Inner projections for two particles on a sphere around a magnetic monopole, with dipolar repulsion

Two charged particles on a sphere that is pierced evenly by three flux quanta have H = ½(π₁² + π₂²) + V, with V = 10/r³ along the chord r, for unit radius. The π are kinetic momenta, every Landau level is kept, and there is no Zeeman term. E is the lowest level with total angular momentum 0, whose states are spatially antisymmetric.

Bounds are rounded outwards (lower ones down, upper ones up). Gaps come from the printed numbers.

Write the state as f(r) times the free state in the lowest Landau level. On f, H = 3/2 + K + V, and means ⟨…⟩ have the weight r⁷ on [0, 2]. Here Krᵏ = ¼k(k + 8) rᵏ − k(k + 6) rᵏ⁻², so Kr = −7/r + (9/4)r and Kr² = −16 + 5r². Its levels are 0, 5, 12, … ⟨Krᵏ⟩ = 0 and ⟨r⟩ = 16/9 give ⟨r⁻¹⟩ = 4/7, ⟨r²⟩ = 16/5, ⟨r³⟩ = 64/11, ⟨r⁴⟩ = 32/3, ⟨r⁵⟩ = 256/13, ⟨r⁶⟩ = 256/7 and ⟨r⁷⟩ = 1024/15.

Schwarz's inequality gives V ≥ |g⟩⟨g|/⟨g²/V⟩ for any g. Choosing g = (K − ε)f makes this weaker repulsion solvable: it lifts as many of K's levels above ε as the quadratic form G = ⟨fg⟩ + ⟨g²/V⟩ has negative directions. Try f = 1, with Kf = 0 and 1/V = r³/10:
⟨r³f²⟩ = ⟨r³⟩ = 64/11.
So G = (32/55)ε² − ε, negative from 0 to 1.719. Hence E − 3/2 ≥ 1.718.

At ε = 1.84, one level must be lifted:
f = 1 − 2.3r + 0.1r²
g = 16.1/r − 3.44 − 0.943r + 0.316r²
⟨fg⟩ ≈ ⟨16.1/r − 40.47 + 8.579r + 2.1409r² − 0.8211r³ + 0.0316r⁴⟩ ≈ −13.6078
⟨g²/V⟩ ≈ ⟨25.921r − 11.0768r² − 1.8531r³ + 1.6663r⁴ − 0.128483r⁵ − 0.0595976r⁶ + 0.0099856r⁷⟩ ≈ 13.6002.
G ≈ −0.0076 < 0, so E − 3/2 ≥ 1.84. Bazley's projection on 1, 2, 4, 8 and 16 of K's eigenfunctions gives 1.718, 1.8337, 1.840909, 1.840991503 and 1.840991592.

Building f from the first n of 1, r, r², …, with Rayleigh–Ritz in the same, encloses E − 3/2. Gaps are relative to V's shift of this level, about 1.84.
n | lower | upper | gap | time
2 | 1.84080 | 1.84106 | 0.014% | 9 ms
3 | 1.840968 | 1.841019 | 0.0028% | 9 ms
4 | 1.840980 | 1.841000 | 0.0011% | 10 ms
6 | 1.84099130 | 1.84099169 | 2.1×10⁻⁵% | 20 ms
8 | 1.8409915944 | 1.8409915984 | 2.2×10⁻⁷% | 30 ms
So 3.3409915944 ≤ E ≤ 3.3409915984.